Sums of squares for the gap of a 6-state chain with a matrix-product ground state

On an infinite chain with the states |0⟩, |1⟩, |2⟩, |3⟩, |4⟩, |5⟩, Ω has amplitudes ⋯A(s₁)A(s₂)⋯, where
A(0) = [[0,0,2], [0,0,0], [0,0,0]]
A(1) = [[1,0,0], [0,1,0], [0,0,0]]
A(2) = [[0,0,0], [1,0,0], [0,2,0]]
A(3) = [[1,0,0], [0,2,0], [0,0,1]]
A(4) = [[0,0,0], [1,0,0], [0,−2,0]]
A(5) = [[0,1,0], [0,0,1], [0,0,0]]
In H = Σhᵢ, each h = P₁ + P₂ + P₃ + P₄ + P₅ + 2P₆ acts on 2 adjacent sites. The P's project on the spans of these vectors:
P₁: |00⟩; |01⟩; |05⟩; |50⟩
P₂: |02⟩ + |04⟩; |20⟩ − |40⟩; |15⟩ + |51⟩ − |53⟩; |20⟩ − |35⟩ + |51⟩; |02⟩ − |15⟩ + |40⟩ − |51⟩ − |53⟩; 2|15⟩ − |35⟩ − |51⟩
P₃: |03⟩ − |10⟩; |03⟩ − |30⟩; |03⟩ − 2|55⟩
P₄: |13⟩ − |31⟩; |13⟩ − |52⟩; 2|11⟩ − |13⟩ − |25⟩ − |45⟩ − |54⟩; 2|11⟩ + |25⟩ − |31⟩ + |45⟩ − |52⟩; |11⟩ + |25⟩ + |31⟩ − 2|33⟩ + |52⟩ − |54⟩
P₅: |12⟩ − |14⟩; |12⟩ + |21⟩ − |32⟩; |12⟩ − |34⟩ + |41⟩; |21⟩ − |34⟩ + |43⟩; |23⟩ − |32⟩ + |41⟩; |21⟩ − |23⟩ + |41⟩ − |43⟩
P₆: |22⟩ − |24⟩; |22⟩ + |42⟩; |22⟩ + |44⟩
Bound the bulk gap Δ.

All bounds are rounded outwards (lower ones down, upper ones up). The percentage width comes from the printed bounds.

The entries of A(s₁)A(s₂) give the 2-site states that occur in Ω:
(1,1): |11⟩ + |13⟩ + |31⟩ + |33⟩ + |52⟩ + |54⟩
(1,2): 4|02⟩ − 4|04⟩ + |15⟩ + |35⟩ + |51⟩ + 2|53⟩
(1,3): 2|03⟩ + 2|10⟩ + 2|30⟩ + |55⟩
(2,1): |12⟩ + |14⟩ + |21⟩ + |23⟩ + 2|32⟩ + 2|34⟩ + |41⟩ + |43⟩
(2,2): |11⟩ + 2|13⟩ + |25⟩ + 2|31⟩ + 4|33⟩ + |45⟩ + 2|52⟩ − 2|54⟩
(2,3): |15⟩ + 2|20⟩ + 2|35⟩ + 2|40⟩ + |53⟩
(3,1): 2|22⟩ + 2|24⟩ − 2|42⟩ − 2|44⟩
(3,2): 2|21⟩ + 4|23⟩ + 2|32⟩ − 2|34⟩ − 2|41⟩ − 4|43⟩
(3,3): 2|25⟩ + |33⟩ − 2|45⟩
They span 9 of 36 dimensions. Products of length 2 span all 3×3 matrices and 3 sites have exactly 9 zero-energy states. So on any longer stretch those differ only by their end indices, and Ω is the infinite chain's only one.

The transfer map E(X) = ΣA(s)XA(s)ᵀ is [[2,1,4], [2,5,1], [0,8,1]] on X₁₁,X₂₂,X₃₃, [[3,1], [0,2]] on X₁₂,X₂₃ (likewise transposed) and 1 on X₁₃ (likewise transposed). From (x − 1)²(x − 2)²(x − 3)²(x − 8)(x² + 7) = 0 its top eigenvalue is λ = 8, with left eigenvector L = diag(1, 3, 1) and right R = diag(13, 14, 16). The next in modulus is 3, so the correlation length is 1.02.

One site has density matrix [[64,0,0,0,0,0], [0,55,0,97,0,0], [0,0,95,0,−17,0], [0,97,0,197,0,0], [0,0,−17,0,95,0], [0,0,0,0,0,62]]/568. A single mode Σₓe^(ikx)(Oₓ − ⟨O⟩)Ω is orthogonal to Ω, so Δ is at most its energy f/S, where f and S are the Fourier sums over all x of ⟨O₀†HOₓ⟩ and of the connected Cₓ = ⟨O₀†Oₓ⟩. Cₓ and S come from unrounded values. The 9 best distinct bounds from the |s⟩⟨t|, with k the best multiple of π/2 or π/3 for each O:
O | ⟨O⟩ | C₀, C₁, C₂ | f | k | S | Δ ≤
|0⟩⟨0| | 8/71 | 504/5041, −64/5041, −64/5041 | 0.0683 − (16/923) cos k | π/2 | 520/4047 | 0.532
|0⟩⟨3| | 0 | 197/568, 1/71, 1/568 | 0.508 − (421/3692) cos k | 0 | 0.379 | 1.04
|0⟩⟨5| | 0 | 31/284, 0, 0 | 0.10357 − 0.015731 cos k | 0 | 31/284 | 0.805
|2⟩⟨3| | 0 | 197/568, 95/2272, 0.0218 | 0.513 + 0.0239 cos k | 0 | 0.507 | 1.06
|2⟩⟨4| | −17/568 | 0.166, −0.0123, −0.0193 | 0.217 − 0.0427 cos k | π/2 | 0.210 | 1.04
|3⟩⟨2| | 0 | 95/568, 95/2272, 0.0218 | 0.1875 + 0.01756 cos k | 0 | 0.3273 | 0.627
|3⟩⟨4| | 0 | 95/568, 95/2272, 61/18176 | 0.187 + 0.0291 cos k | 0 | 0.248 | 0.872
|3⟩⟨5| | 0 | 31/284, 31/1136, 73/9088 | 0.1304 + 0.01716 cos k | 0 | 797/4260 | 0.789
|4⟩⟨2| | −17/568 | 0.166, −0.0123, −0.0193 | 0.19252 − 0.033457 cos k | π/2 | 0.20970 | 0.919
Optimizing a plane wave of one tensor B that replaces the A's on 1, 2 sites (45, 270 parameters, 0.2 s) gives Δ ≤ 0.189, 0.161 at k = 0.

Lower bounds. Let εₘ be the least nonzero level of m consecutive terms with open ends. Terms more than 1 apart commute, so their products are ≥ 0, and ‖h‖ ≤ 2. Squaring the block and adding its translates, as Knabe did, then gives Δ ≥ (mεₘ − 2)/(m − 1), which no length below makes positive. More flexibly, a semidefinite program makes Σᵢⱼhᵢhⱼ/(m − |i − j|) − γΣhᵢ/m + Y⊗1 − 1⊗Y ≥ 0 on the block, where Y acts on the excited states of m − 1 terms, within each class of strings that they connect. Over all translates Y cancels and only distant products are missing, so H² ≥ γH and Δ ≥ γ.
m | largest matrix | εₘ ≥ | unknowns in Y | γ | seconds
2 | 44 | 0.0783 | 73 | fails (≈ −0.29) | 0.09
3 | 232 | 0.1270 | 3229 | 0.107 | 13

What mattered at m = 3. Each version of that inequality is limited by a worst block state (uncertified), whose products at distance 0, 1, … add up to about the best γ, in units of its energy. With Y = 0 it has 10, 54, 36% of its energy on successive terms, whereas Y forces equal shares.
version | % of its energy in the leading parts of h | products by distance | γ
Y = 0 | P₅: 35, P₄: 28, P₂: 24, P₃: 9, the rest: 4 | 1.004, −1.343, 0.091 | none
no products beyond distance 1 | P₂: 38, P₃: 22, P₄: 18, P₅: 17, the rest: 5 | 1.007, −1.098 | none
full | P₂: 38, P₃: 28, P₅: 14, P₄: 14, the rest: 6 | 1.002, −0.984, 0.089 | 0.107
The best trial state puts 6, 42, 31, 10, 11, <1% of its energy in P₁, P₂, P₃, P₄, P₅, P₆.

So 0.107 ≤ Δ ≤ 0.161, a width of 34% of the upper bound. A ring of 5 sites has gap 0.147 (uncertified).